Weighted clusters for a compass-type model on a four-coordinated trigonal net, K = (1, 1)

Spins 1/2 with Pauli matrices σ = (X, Y, Z) sit on an infinite four-coordinated trigonal net. Its 3D cell has six sites (A1 to A6), and A5(1,0,0) is A5 shifted by (1,0,0) cells. Each cell's twelve bonds form two symmetry classes:
class 1, K₁ = 1: x-bonds A1–A2, A1–A5, A2–A5(1,0,0), A3–A4, A3–A6(1,0,0), A4–A6 (making chains)
class 2, K₂ = 1: y-bonds A1–A3, A2–A4(1,0,1), A5–A6(0,1,0); z-bonds A1–A3(0,0,1), A2–A4(0,1,0), A5–A6 (making chains)
H = Σ K σᵞᵢσᵞⱼ counts each bond once. Here γ is the bond's own axis. Bound the ground-state energy per site, e.

Bounds are rounded outwards (lower ones down, upper ones up). Gaps and percentages come from the printed numbers.

Let k₁, k₂ be the means of ⟨σᵞσᵞ⟩ over each class. Then e = k₁ + k₂. A symmetry that permutes the bonds' axes permutes X, Y and Z with them, by a rotation that includes time reversal if the permutation is odd. A site's half of its bonds splits by axis into anticommuting sums, with norms (1, 0.5, 0.5) at A1. Their squares add, so e ≥ −√(1² + 0.5² + 0.5²) ≥ −1.2248.

Any state bounds e from above. These repeat a unit along the given cell vectors, perhaps with commuting or disjoint gates on top, so that interval arithmetic can evaluate them on the infinite lattice.
optimized unit | repeated by | e ≤
twelve unentangled spins | (1,0,1) (1,−1,0) (0,1,−1) | −1 + 10⁻⁶
twelve spins with 24 commuting gates exp(−iθSᶻSᶻ), one a bond, in local axes | (1,0,1) (1,−1,0) (0,1,−1) | −1.1211
one 12-site cluster | (1,0,−1) (1,−1,1) (0,1,0) | −1.0726
one 15-site and one 9-site cluster joined by four 4-site, two 3-site and one 2-site gate | (2,−1,0) (1,−1,2) (0,1,0) | −1.1233

For Anderson's cluster bound, spread one cell's total couplings, 6 for k₁ and 6 for k₂, over the matching terms in a cluster, to make an operator W. Averaged over its symmetry copies, ⟨W⟩ = 6e in the ground state, so e ≥ λ/6 for its lowest eigenvalue λ. The weights can be tuned, and other terms added with weights that cancel over equivalent places, since neither changes that average. These are four of 34 clusters tried with tuned weights, each the best trade-off of bound and simplicity in its size range, except IV, picked as a weaker contrast:
I, A1 with its four neighbours: A1, A2, A5, A3, A3(0,0,1)
II, a class-1 bond with its six neighbours: A1, A2, A5, A5(1,0,0), A3, A4(0,1,0), A3(0,0,1), A4(1,0,1)
III, A1 with its four neighbours and six further sites: A1, A2, A5, A3, A3(0,0,1), A4(0,1,0), A6(0,1,0), A2(−1,0,0), A5(1,0,0), A6, A4(1,0,1)
IV, a class-1 bond with its six neighbours and three further sites: A1, A2, A3(0,0,1), A4(1,0,1), A6(1,0,1), A5, A5(1,0,0), A3, A4(0,1,0), A1(0,0,−1), A2(−1,1,−1)

The table has certified lower bounds on e, with the number of free weights in brackets. The gap is from a row's best bound to the best trial state's energy, relative to that energy's magnitude, 1.1233.
cluster | sites | bonds by class | equal weights | tuned weights | added pair terms | added four-site terms | gap | seconds
I | 5 | 2+2 | −1.2248 | none free | −1.2248 (1) | none free | 9.0% | <0.1
II | 8 | 3+4 | −1.1848 | −1.1627 (2) | −1.1627 (19) | not run | 3.5% | 0.2
III | 11 | 5+6 | −1.1876 | −1.1442 (4) | −1.1442 (47) | not run | 1.9% | 6
IV | 11 | 5+6 | −1.4267 | −1.1627 (4) | −1.1627 (37) | not run | 3.5% | 2
On III, tuned weights close 67% of the gap from −1.1876 and added pair terms none.

Number the sites of III from 1 to 11. Each row's terms share its weight evenly.
for | terms | equal weight | mean in a ground state of that W | tuned weight
k₁ | 1–2, 1–3 | 2.4 | −0.719 | 5.4
k₁ | 2–9, 3–8 | 2.4 | −0.852 | 0.6
k₁ | 6–7 | 1.2 | −0.922 | 0
k₂ | 1–4, 1–5 | 2 | −0.418 | 3
k₂ | 2–6, 3–7 | 2 | −0.282 | 1.5
k₂ | 2–11, 3–10 | 2 | −0.424 | 1.5
Equal weights let k₁ be −0.922 on 6–7 but −0.719 on the equivalent 1–2. Tuning gives these two terms the weights 0 and 2.7, and both means become −0.828 in a mixture of the tuned W's lowest states. With these rounded weights, interval Cholesky factorization proves W ≥ −6.8649, so e ≥ −1.1442.

So −1.1442 ≤ e ≤ −1.1233, which is 0.1233 to 0.1442 below the unentangled state's −1. Diagonalizing 12 sites with periods (1,0,1) (1,−1,0) (0,1,−1) gives an uncertified −1.1313.
uncertified mean | optimum of cluster III | best trial state | difference × coefficient in e
k₁ | −0.8276 | −0.8801 | −0.0525
k₂ | −0.3165 | −0.2433 | 0.0732
The last column adds up to 0.0207, which differs from cluster III's gap of 0.0209 owing to rounding.

Retuning cluster III, without added terms, at other values of K₂ gives these bounds, beside its uncertified means:
K₂ | e ≥ | k₁ | k₂
0.25 | −1.0080 | −0.99 | −0.06
0.5 | −1.0327 | −0.96 | −0.14
0.75 | −1.0771 | −0.91 | −0.22
1.25 | −1.2350 | −0.72 | −0.41
1.5 | −1.3473 | −0.62 | −0.49
2 | −1.6181 | −0.45 | −0.59
Used as a trial state at another K₂, the original ground state has energy e + (k₂)(K₂ − 1), which can't be below that row's bound. Since e ≤ −1.1233, K₂ = 1.25 gives k₂ ≥ (−1.2350 + 1.1233)/0.25 ≥ −0.447 and K₂ = 0.75 gives k₂ ≤ (−1.0771 + 1.1233)/(−0.25) ≤ −0.184.